TM gap above band 5 of a rectangular photonic crystal of round rods, with plane group p2mm

Light in the plane of an infinite crystal obeys −∇²E = (2πν)² εE, for the field perpendicular to the plane, where ν is 1 over the vacuum wavelength. The cell is spanned by perpendicular vectors of lengths 1 and 1.25. With centres in fractional coordinates, ε = 6 in discs of radius 0.09 centred at (1/4, 1/4), (1/4, 3/4), (3/4, 1/4) and (3/4, 3/4); ε = 6 in a disc of radius 0.13 centred at (1/2, 1/2); and ε = 1 elsewhere. Bound max ν₅(k) and min ν₆(k) over the Brillouin zone.

Bounds, including that on |k|, are rounded outwards (lower ones down, upper ones up). So are the percentages that bound gap/midgap, which come from the printed bounds on ν.

Wave vectors are listed in the reciprocal basis, so exp(2πi G·r) is periodic for integers G = (h, j), and |G|² = h² + 0.64j². The discs fill f = 4×π×0.09²/1.25 ≈ 0.08143 and π×0.13²/1.25 ≈ 0.04247 of the cell. So ε has mean 1.620 and Fourier coefficients 5 × Σ f F S, where F = 2J₁(x)/x at x = 2π|G| × radius, and S is the mean of exp(−2πi G·r) over the centres. These are the first few, with each entry calculated from unrounded values:

G | G² | x | F | S | coefficient
(0, 1) | 0.64 | 0.45, 0.65 | 0.975, 0.948 | 0, −1 | −0.201
(1, 0) | 1 | 0.57, 0.82 | 0.961, 0.919 | 0, −1 | −0.195
(1, 1) | 1.64 | 0.72, 1.05 | 0.936, 0.869 | 0, 1 | 0.185
(0, 2) | 2.56 | 0.90, 1.31 | 0.901, 0.801 | −1, 1 | −0.197
(1, 2) | 3.56 | 1.07, 1.54 | 0.864, 0.731 | 0, −1 | −0.155
(2, 0) | 4 | 1.13, 1.63 | 0.848, 0.702 | −1, 1 | −0.196
(2, 1) | 4.64 | 1.22, 1.76 | 0.826, 0.660 | 0, −1 | −0.140

Write [g] for a function's matrix in the kept plane waves. Ritz's method, with [ε], gives upper bounds. By Cauchy–Schwarz, multiplication by a positive g is at least the operator that is [1/g]⁻¹ on those waves and 0 on the rest. Apply that to g = c − ε, with a constant c > 6. The omitted waves then decouple and see ε = c. So replacing [ε] by c − [1/g]⁻¹ gives lower bounds, so long as each omitted wave has |k + G|² ≥ cν².

Symmetry and time reversal leave 1/4 of the zone, a quadrilateral with corners Γ = (0, 0), Y = (0, 1/2), X = (1/2, 0) and S = (1/2, 1/2). There |k| ≤ 0.64032, so c = (least omitted |G| − 0.64032)²/1.09², rounded down, serves up to ν = 1.09. Where a coarse search puts the edges:

waves | next G² | c | ν₅ at Γ | ν₆ at Γ | time
15 | 4 | 1.55 | ≤ 0.821, no lower bound | ≤ 0.891, no lower bound | 5 ms
47 | 11.56 | 6.41 | [0.651, 0.784] | [0.763, 0.880] | 12 ms
133 | 35.24 | 23.6 | [0.7643, 0.7722] | [0.8717, 0.8752] | 47 ms
353 | 89.96 | 65.8 | [0.7699, 0.7718] | [0.87397, 0.87458] | 0.4 s

With 353 waves, the symmetry points and corners have:

k | vacuum ν² | ν₅ | ν₆
Γ | 0, 16/25 (×2), 1 (×2), 41/25 (×4) | [0.769, 0.772] | [0.873, 0.875]
Y | 4/25 (×2), 29/25 (×4) | [0.729, 0.732] | [0.965, 0.967]
X | 1/4 (×2), 0.89 (×4) | [0.672, 0.674] | [0.894, 0.896]
S | 0.41 (×4), 1.69 (×4) | [0.768, 0.771] | [1.016, 1.019]

The quadratic form is convex in k. So on a triangle, the top Ritz value in the centre's five lowest states is greatest at a corner, and bounds ν₅ from above. Five triangles give ν₅ ≤ 0.8077:

corners | its ν there
Γ, Y, (1/4, 1/4) | 0.8021, 0.7531, 0.7505
Γ, (1/4, 0), (1/4, 1/4) | 0.7981, 0.7405, 0.7414
(1/4, 0), X, (1/4, 1/4) | 0.7415, 0.6958, 0.7477
(1/4, 1/4), Y, S | 0.7469, 0.7919, 0.8014
(1/4, 1/4), X, S | 0.7436, 0.7100, 0.8077

For ν₆, take the lower-bound form, replace it by its tangent in k at the centre, and add a large penalty, of rank five, on its own five lowest states there. The least eigenvalue is then at most ν₆², and concave in k, so it's least at a corner. Five triangles give ν₆ ≥ 0.8219:

corners | its ν there
Γ, Y, (1/4, 1/4) | 0.8219, 0.9217, 0.9215
Γ, (1/4, 0), (1/4, 1/4) | 0.8382, 0.8995, 0.9129
(1/4, 0), X, (1/4, 1/4) | 0.8980, 0.8639, 0.9167
(1/4, 1/4), Y, S | 0.9222, 0.9246, 0.9904
(1/4, 1/4), X, S | 0.9246, 0.8403, 0.9943

Now bisect the worst cell repeatedly, each half keeping its parent's bound if that is better.

triangles | max ν₅ ≤ | min ν₆ ≥ | gap/midgap ≥ | time
2 + 2 | 0.8583 | 0.7735 | not proved | 0.2 s
5 + 5 | 0.8077 | 0.8219 | 1.7% | 0.6 s
20 + 20 | 0.7743 | 0.8730 | 11.9% | 2.7 s
80 + 80 | 0.7718 | 0.8739 | 12.4% | 11 s

So 0.7718 < ν < 0.8739 has no TM mode. Conversely ν₅ ≥ 0.7699 at Γ and ν₆ ≤ 0.87458 there too, which encloses both edges and limits the ratio to 12.8%. Before rounding, the cutoff's uncertainty in those two levels makes up nearly all of the enclosures' combined width. Those two Ritz states hold 81% and 17% of their electric energy where ε = 6.

TE modes fill this gap: band 4 runs from below 0.603 at S to above 0.926 at Y.

With 147 waves and other sizes:

radius | max ν₅ | min ν₆
0.075, 0.115 | [0.828, 0.844] | [0.888, 0.892]
0.085, 0.125 | [0.781, 0.795] | [0.877, 0.882]
0.095, 0.135 | [0.744, 0.755] | [0.863, 0.868]
0.105, 0.145 | [0.717, 0.726] | [0.846, 0.852]

Raising ε anywhere lowers every frequency, so 0.844 < ν < 0.846 stays free of TM modes even if each radius errs independently by up to 0.015.